Positive kernels for the spin-½ chain with XX couplings 1/r³ and a transverse field

Each site n ∈ ℤ has a spin Sₙ of length ½ (ħ = 1), and

H = Σₙ Σᵣ J(r) (SˣₙSˣₙ₊ᵣ + SʸₙSʸₙ₊ᵣ) + Σₙ [−0.75 Sᶻₙ],

with J(r) = 1/r³ for every r ≥ 1. Bound the ground-state energy per site, e, with no cut-off on the range.

Bounds are rounded outwards (lower ones down, upper ones up), and each term of a lower bound, such as the self-energy, is rounded down. Gaps and percentages come from the printed numbers.

For a block of ℓ adjacent spins with total spin T, let Q(ℓ) = (Tˣ)² + (Tʸ)² ≥ 0. Summed over positions, it holds each pair at distance r < ℓ with weight 2(ℓ − r), and each [(Sˣₙ)² + (Sʸₙ)²] with weight ℓ. Since J = 1, 1/8, 1/27, 1/64, 1/125, 1/216, … is convex, the numbers a(ℓ) = [J(ℓ − 1) − 2J(ℓ) + J(ℓ + 1)]/2 are positive: a(4) ≈ 0.00689, a(5) ≈ 0.00213, a(6) ≈ 0.000828, a(7) ≈ 0.000376, …. Per site, the sum of a(ℓ)Q(ℓ) over ℓ ≥ 4 is ½G(0) [(Sˣₙ)² + (Sʸₙ)²] + Σᵣ G(r) [SˣₙSˣₙ₊ᵣ + SʸₙSʸₙ₊ᵣ], where G equals J for r ≥ 3 and continues inwards along a straight line, G(2) = 101/1728, G(1) = 23/288 and G(0) = 175/1728. G is called a positive kernel because this operator is nonnegative. Odd blocks have half-integer spin and Q ≥ 1/2, so it is even at least (1/2)[a(5) + a(7) + …] ≥ 0.0013.

Taking that operator out of H leaves J − G = 265/288 at r = 1 and 115/1728 at r = 2, the short-range terms, and the self-energy −(175/3456) [(Sˣₙ)² + (Sʸₙ)²] = −175/6912. Apart from that constant, this is the sum of the translates of

K = (265/576) (Sˣ₁Sˣ₂ + Sʸ₁Sʸ₂ + Sˣ₂Sˣ₃ + Sʸ₂Sʸ₃) + (115/1728) (Sˣ₁Sˣ₃ + Sʸ₁Sʸ₃) − (1/4) (Sᶻ₁ + Sᶻ₂ + Sᶻ₃),

and so at least K's lowest level per site. The sectors of K begin at 0.375 for total Sᶻ = −3/2 (1 state), −0.184 for −½ (3), −0.43411 for ½ (3) and −0.375 for 3/2 (1). So e ≥ −0.4342 − 0.0254 + 0.0013 = −0.4583.

A matrix-product state of bond dimension 24, with blocks of over 49 spins bounded piecewise by Cauchy–Schwarz, gives e ≤ −0.3957. It has ⟨Q(4)⟩ = 1.24, ⟨Q(5)⟩ = 1.64, ⟨Q(6)⟩ = 1.84, ⟨Q(7)⟩ = 2.22 and ⟨Q(12)⟩ = 3.63. Its Σ a(ℓ)[⟨Q(ℓ)⟩ − min Q(ℓ)] over 4 ≤ ℓ ≤ 49 is 0.0145, which is 23% of the gap from −0.3957 down to −0.4583.

Using only blocks with ℓ ≥ 6 gives G(0), …, G(4) ≈ 0.0249, 0.0215, 0.0181, 0.0147, 0.01137, so J − G ≈ 0.9785, 0.1069, 0.0223, 0.0043. Sharing each remaining term unevenly among its copies on five spins gives

K = 0.22 (Sˣ₁Sˣ₂ + Sʸ₁Sʸ₂) + 0.26925 (Sˣ₂Sˣ₃ + Sʸ₂Sʸ₃) + 0.26925 (Sˣ₃Sˣ₄ + Sʸ₃Sʸ₄) + 0.22 (Sˣ₄Sˣ₅ + Sʸ₄Sʸ₅) + 0.04 (Sˣ₁Sˣ₃ + Sʸ₁Sʸ₃) + 0.0269 (Sˣ₂Sˣ₄ + Sʸ₂Sʸ₄) + 0.04 (Sˣ₃Sˣ₅ + Sʸ₃Sʸ₅) + 0.01115 (Sˣ₁Sˣ₄ + Sʸ₁Sʸ₄) + 0.01115 (Sˣ₂Sˣ₅ + Sʸ₂Sʸ₅) + 0.0043 (Sˣ₁Sˣ₅ + Sʸ₁Sʸ₅) − 0.06 Sᶻ₁ − 0.22 Sᶻ₂ − 0.19 Sᶻ₃ − 0.22 Sᶻ₄ − 0.06 Sᶻ₅.

The lowest sectors of K begin at −0.302 for total Sᶻ = −½, −0.397 for ½, −0.40312 for 3/2 and −0.375 for 5/2. So e ≥ −0.4032 − 0.0063 (self-energy) + 0.0002 (odd blocks) − 0.0001 (rounding of the couplings) = −0.4094.

Below, couplings that fit in a cluster are bounded by minimizing over density matrices with equal left and right marginals. The longer ones are each set to their least value, −0.5 J(r), or absorbed in a kernel that equals J at those distances. It is the straight line, or an optimized one that may hold any squares of weighted sums of 25 adjacent spins and reweight the odd blocks. A gap is the distance to −0.3957 as a fraction of |e| ≈ 0.3957.

spins | ΣJ beyond the cluster | bond by bond | gap | straight line | gap | optimized | gap | its time
3 | 0.077 | −0.456 | 15% | −0.434 | 9.7% | −0.432 | 9.2% | 0.1 s
4 | 0.040 | −0.436 | 10% | −0.418 | 5.6% | −0.417 | 5.4% | 0.1 s
5 | 0.024 | −0.417 | 5.4% | −0.409 | 3.4% | −0.408 | 3.1% | 0.2 s
6 | 0.016 | −0.4093 | 3.4% | −0.4028 | 1.8% | −0.4020 | 1.6% | 0.3 s
7 | 0.012 | −0.4047 | 2.3% | −0.4005 | 1.2% | −0.3999 | 1.1% | 0.7 s
8 | 0.0088 | −0.4036 | 2.0% | −0.3997 | 1.0% | −0.3994 | 0.94% | 2 s

Altogether −0.3994 ≤ e ≤ −0.3957. The lower bound comes from the table's optimized entry for eight spins, by a separate certificate that is not printed. On eight spins the optimized kernel leaves a gap of 0.0037, 2.1 times smaller than the 0.0079 from bounding far bonds one by one. The kernels there, and the uncertified means of SˣₙSˣₙ₊ᵣ + SʸₙSʸₙ₊ᵣ, are:

r | J | straight-line G | optimized G | mean with the optimized G | in the trial state
0 | – | 0.0066 | 0.0038 | – | –
1 | 1.0 | 0.0060 | 0.0030 | −0.217 | −0.190
2 | 0.13 | 0.0054 | 0.0022 | 0.184 | 0.161
3 | 0.037 | 0.0049 | 0.0018 | −0.152 | −0.130
4 | 0.016 | 0.0043 | 0.0016 | 0.135 | 0.108
5 | 0.0080 | 0.0037 | 0.0016 | −0.139 | −0.094
6 | 0.0046 | 0.0031 | 0.0016 | 0.163 | 0.087
7 | 0.0029 | 0.0025 | 0.0020 | −0.198 | −0.081